The dipole moment μ_y of methylphosphine from density matrices under an energy cap

Methylphosphine, CH₅P, has the SMILES CP, whose order numbers its heavy atoms. The conformer taken has these (x, y, z) in Å and their images under x → −x: C1 (0, 0.29, −0.66), P2 (0, 0.22, 1.18), H on C1 (−0.88, 0.84, −1.00), H on C1 (0, −0.69, −1.14), H on P2 (−1.04, −0.75, 1.31). Ĥ is the Coulomb Hamiltonian of 8 electrons (18 more are frozen) in 8 orbitals: 8a′² 3a″² 9a′² 10a′² of Hartree–Fock (RHF) in cc-pVDZ, and the span of their 4 most occupied MP2 natural virtuals. Its rounded integrals define a finite-basis problem, not the continuum one. Energies are in mEh, with totals counted from E(RHF) = −381.509 Eh. The Fock levels are 8a′ −575 (50% on C1), 3a″ −488 (61% on H), 9a′ −481 (43% on C1), 10a′ −362 (82% on P2), 4a″ 322 (61% on P2), 11a′ 341 (59% on P2), 12a′ 550 and 13a′ 675. Percentages are uncertified weights of orbitals on atoms (all H together) and, below, of vectors in excitations i → a of the RHF determinant (only the largest are listed).

ψ is the lowest of 924 ¹A′ states (in Cs), and A is the dipole moment μ_y, Σqy over all charges q, about the centre of nuclear charge (in D). Operators are projected on these states. Enclose ⟨A⟩ in ψ by semidefinite programs over the 616 elements of the one- and two-electron density matrices, given the electron number N, the spin S and an upper bound U on the energy. Bounds are rounded outwards. Widths are taken from the printed bounds; other table entries, intermediate steps and diagnostics use unrounded values.

The one-electron matrix of A has the rounded eigenvalues −2.45, −1.77, −1.71, −0.6, 0.98, 1.64, 3.2, 3.22, and the frozen electrons add −3.66. Filling the unrounded ones from either end with 4 pairs gives A₋ = −16.8 ≤ A ≤ A₊ = 14.5. Shell by shell, RHF gives −3.657 (frozen electrons) + 2×0.682 (8a′) + 2×1.791 (3a″) + 2×0.213 (9a′) − 2×1.125 (10a′) ≈ −0.53. Every state has ⟨O†O⟩ ≥ 0 for O ~ aa (D), a†a† (Q) and a†a (G), and ⟨O†O + OO†⟩ ≥ 0 for aaa (T1). For O ~ a†a that keep its spin and spatial symmetry, the eigenstate ψ also obeys 16 Brillouin equations ⟨[Ĥ, O]⟩ = 0 (B) and, being the lowest, stability, ⟨[O†, [Ĥ, O]]⟩ ≥ 0 (St). So ⟨A⟩ lies between the extremes of A over all density matrices that pass these tests and have ⟨Ĥ⟩ ≤ U; no gap is needed. With U = −43.90, from full CI, verified dual solutions give these intervals, whose widths are in units of 0.0950, the distance from RHF's −0.5335 to the uncertified true −0.6285:
conditions | largest block | seconds | energy ≥ | ⟨A⟩ | width
D and occupations ≤ 2 | 24 | 0.92 | −1677 | [−14.1, 11.3] | 270
DQ | 24 | 1.1 | −194 | [−5.1, 3.2] | 87
DQG | 40 | 3.0 | −51.9 | [−1.7, 0.4] | 22
DQG + B | 40 | 2.4 | −51.9 | [−0.81, −0.51] | 3.2
DQG + T1 | 94 | 12 | −45.9 | [−1.13, −0.14] | 10
DQG + T1 + B | 94 | 11 | −45.9 | [−0.71, −0.56] | 1.6

B removes 86% of the DQG width. It cannot raise the energy bound, since the relaxed set is closed under orbital rotations. T1 takes the distance from that bound to U from 8 to 2, for which a square-root law predicts a width of 2.1×√(2/8) ≈ 1.1; it is 0.99. Keeping occupations between 0 and 2, DQG + B gives [−0.85, −0.47] without D, [−0.88, −0.49] without Q and [−2.2, 0.4] without G.

On states of this N and S, with the squares O†O sorted by O's spin, the DQG certificates read, with rounded multipliers, A + 1.7 ⪰ 0.0624(U − Ĥ) + squares, whose mean in ψ includes 60% from singlet G, 17% from triplet G and 11% from singlet D; and 0.4 − A ⪰ 0.0617(U − Ĥ) + squares, whose mean in ψ includes 58% from singlet G, 17% from triplet G and 12% from singlet D. DQG's extreme one-electron density matrices (uncertified) differ most in:
element | of A | at the minimum | in ψ | at the maximum
3a″–4a″ | 2.22 | −0.117 | −0.015 | 0.073
10a′–11a′ | 1.13 | −0.055 | −0.006 | 0.050
10a′–12a′ | 1.32 | −0.028 | 0.010 | 0.058
9a′–11a′ | 0.87 | −0.061 | −0.020 | 0.020
The minimum has |⟨[Ĥ, O]⟩| = 150 for the rotation of 3a″ into 4a″, and a violated doublet T1 condition, led by a(10a′) a(10a′) a(4a″). The maximum has |⟨[Ĥ, O]⟩| = 140 for the rotation of 3a″ into 4a″, and a violated doublet T1 condition, led by a(10a′) a(10a′) a(4a″).

Looser caps give these intervals, beside the extremes over genuine states under the same cap:
cap U | all ¹A′ states (uncertified) | DQG | DQG + B | DQG + B + St
none | – | [−16.8, 14.5] | [−9.0, 6.3] | [−5.7, 3.7]
0 (RHF) | [−3.0, 1.7] | [−3.3, 1.9] | [−1.13, −0.27] | [−1.13, −0.28]
−42.8 (CISD) | [−1.00, −0.26] | [−1.8, 0.4] | [−0.83, −0.50] | [−0.83, −0.50]
−43.90 (full CI) | [−0.664, −0.593] | [−1.7, 0.4] | [−0.81, −0.51] | [−0.81, −0.51]

Under the RHF and CISD caps, DQG + B gives a narrower interval than perfect knowledge of which density matrices belong to states would. With no cap, B and St leave 30% of DQG's interval, and B alone 49%. The RHF value, −0.534, is first excluded by DQG + T1 + B, and that proves that correlation in this space lowers ⟨A⟩ by 0.02 to 0.18 D. ⟨A⟩ is negative, as DQG + B is the first to prove.